How small can Gd⁸⁺ be?

The gadolinium ion Gd⁸⁺ has 56 electrons and a fixed nucleus, with H = Σᵢ(−½∇ᵢ² − 64/rᵢ) + W (continuum, nonrelativistic, atomic units), where W sums 1/rᵢⱼ over 1540 pairs. What do bounds on energies prove about ⟨Σrᵢ⟩, ⟨Σrᵢ²⟩ and ⟨Σ1/rᵢ²⟩ in an exact ground state, of energy E?

Bounds are rounded outwards (lower ones down, upper ones up), as are the two percentages that pin ⟨Σ1/rᵢ²⟩. The gap and percentages come from the printed numbers.

The Hartree–Fock determinant [Kr] 4d¹⁰ 4f⁶ 5s² 5p² ⁹G gives E ≤ −10803. So for an observable A and any number t, a lower bound L on H + tA gives, in the ground state, t⟨A⟩ ≥ L − E ≥ L + 10803. Smearing the 56 electrons to Gaussians of width s lowers their repulsion, and their difference from a screening charge (charges q shaped like exp(−r²/a²)) has a positive Coulomb energy. Dropping that square gives Onsager's inequality W ≥ Σᵢu(rᵢ) − D, with u(r) = maxₛ[Σq erf(r/√(a² + s²))/r − 1/(√(2π)s)] and D = ΣΣqq′/√(π(a² + a′²)). That leaves independent electrons, whose lowest levels we add up. At t = 0, (q, a) = (1.9, 0.024), (6.5, 0.072), (17.7, 0.19), (29.3, 0.58) gives D ≤ 3997.83 (the unrounded sum of self-energies near 60.0, 234, 658, 590 and cross terms near 184, 198, 108, 639, 368, 959). At a few radii, with one term for each Gaussian and the smeared electron's self-energy last, adding the terms as rounded:

r | best s | u(r) | screened charge 64 − ru
0.01 | 0.016 | 71 + 99 + 105 + 57 − 25 = 307 | 60.9
0.03 | 0.021 | 52 + 93 + 104 + 57 − 19 = 287 | 55.4
0.1 | 0.042 | 18.9 + 59.2 + 94.3 + 56.3 − 9.5 = 219.2 | 42.1
0.3 | 0.098 | 6.3 + 21.7 + 56.2 + 51.7 − 4.1 = 131.8 | 24.5
1 | 0.32 | 1.90 + 6.50 + 17.70 + 28.34 − 1.25 = 53.19 | 10.8
3 | 1.3 | 0.63 + 2.16 + 5.89 + 9.74 − 0.31 = 18.11 | 9.7

Lower bounds on the filled levels of −½∇² − 64/r + u are 1s² −1755.13, 2s² −286.59, 2p⁶ −274.30, 3s² −67.53, 3p⁶ −61.79, 3d¹⁰ −50.78, 4s² −17.22, 4p⁶ −14.91, 4d¹⁰ −10.68, 5s² −5.99, 4f⁸ −5.35, so E ≥ −7028.32 − 3997.83 ≥ −11027. That gap, 224 or 2.1% of the upper bound's size, gets divided by t, so t can't be small, while a large t distorts the atom.

The virial theorem puts the kinetic energy at T ≤ 11027. Hardy's inequality gives ⟨Σ1/rᵢ²⟩ ≤ 8T ≤ 88216. Filling oscillator shells, 2 × 1.5 + 6 × 2.5 + 12 × 3.5 + 20 × 4.5 + 16 × 5.5 = 238, gives ⟨Σrᵢ²⟩ ≥ 238²/2T ≥ 2.5. Filling hydrogenic ones gives ⟨Σ1/rᵢ⟩ ≤ 2√((2/2 + 8/8 + 18/18 + 28/32)T) ≤ 414, so ⟨Σrᵢ⟩ ≥ 56²/414 ≥ 7.5. Adding tA to the one-electron potential, and refitting the screening, gives, around the best t:

A | t | L | ⟨A⟩
Σ1/rᵢ² | −0.02 | −11493 | ≤ 34500
Σ1/rᵢ² | −0.05 | −12407 | ≤ 32080
Σ1/rᵢ² | −0.1 | −15420 | ≤ 46170
Σ1/rᵢ² | 0.03 | −10459 | ≥ 11466
Σ1/rᵢ² | 0.07 | −9864 | ≥ 13414
Σ1/rᵢ² | 0.15 | −8992 | ≥ 12073
Σrᵢ | 50 | −10033 | ≥ 15.4
Σrᵢ | 100 | −9172 | ≥ 16.3
Σrᵢ | 200 | −7622 | ≥ 15.9
Σrᵢ² | 50 | −10527 | ≥ 5.5
Σrᵢ² | 100 | −10158 | ≥ 6.4
Σrᵢ² | 200 | −9546 | ≥ 6.2

With the term 100r², (q, a) = (1.5, 0.022), (5.3, 0.061), (12.5, 0.15), (36.6, 0.36) gives D ≤ 4958.99 and, per electron, the lower bounds 1s² −1725.65, 2s² −258.50, 2p⁶ −245.90, 3s² −39.64, 3p⁶ −33.95, 3d¹⁰ −23.15, 4s² 21.07, 4p⁶ 23.37, 4d¹⁰ 27.21, 4f¹⁰ 30.54, so H + tA ≥ −5198.32 − 4958.99 ≥ −10158. Hence ⟨Σrᵢ²⟩ ≥ (−10158 + 10803)/100 ≥ 6.4. Compared with t = 0, this filling has 2 more in 4f, with 2 fewer in 5s.

With the term 100r, (q, a) = (1.6, 0.022), (5.3, 0.062), (13.3, 0.15), (35.7, 0.36) gives D ≤ 5040.79 and, per electron, the lower bounds 1s² −1718.22, 2s² −246.39, 2p⁶ −234.77, 3s² −20.38, 3p⁶ −15.18, 3d¹⁰ −5.53, 4s² 43.86, 4p⁶ 46.04, 4d¹⁰ 49.72, 4f¹⁰ 53.34, so H + tA ≥ −4130.42 − 5040.79 ≥ −9172. Hence ⟨Σrᵢ⟩ ≥ (−9172 + 10803)/100 ≥ 16.3.

The term −0.05/r² lowers the effective l of s states to √(¼ − 0.1) − ½ = −0.11. Then (q, a) = (1.8, 0.02), (6.7, 0.066), (17.8, 0.19), (28.7, 0.57) gives D ≤ 4073.10 and, per electron, the lower bounds 1s² −2290.39, 2s² −338.13, 2p⁶ −285.51, 3s² −78.32, 3p⁶ −64.13, 3d¹⁰ −51.73, 4s² −20.04, 4p⁶ −15.68, 4d¹⁰ −11.11, 5s² −6.81, 4f⁸ −5.68, so H + tA ≥ −8333.14 − 4073.10 ≥ −12407. Hence ⟨Σ1/rᵢ²⟩ ≤ (−12407 + 10803)/(−0.05) ≤ 32080.

For comparison, per electron in the determinant's (not canonical) orbitals:

subshell | ⟨1/r²⟩ | ⟨r⟩ | ⟨r²⟩
1s | 8078 | 0.0237 | 0.000751
2s | 884 | 0.101 | 0.0119
2p | 295 | 0.0855 | 0.00887
3s | 190 | 0.260 | 0.0770
3p | 63.4 | 0.250 | 0.0721
3d | 36.2 | 0.222 | 0.0576
4s | 45.6 | 0.584 | 0.384
4p | 14.8 | 0.598 | 0.406
4d | 7.64 | 0.630 | 0.458
4f | 3.63 | 0.723 | 0.631
5s | 9.36 | 1.31 | 1.90
5p | 3.07 | 1.39 | 2.14
sum over all 56 | 21119 | 25.8 | 20.9

So ⟨Σ1/rᵢ²⟩, of which 1s supplies 76%, is pinned between 63% and 152% of the determinant's value. The bound on ⟨Σrᵢ⟩ reaches 63% (from T alone, 29%), and that on ⟨Σrᵢ²⟩, of which 4d supplies 22%, reaches 31% (from T alone, 12%). Neither gets an upper bound, since for t < 0 the energy is unbounded below.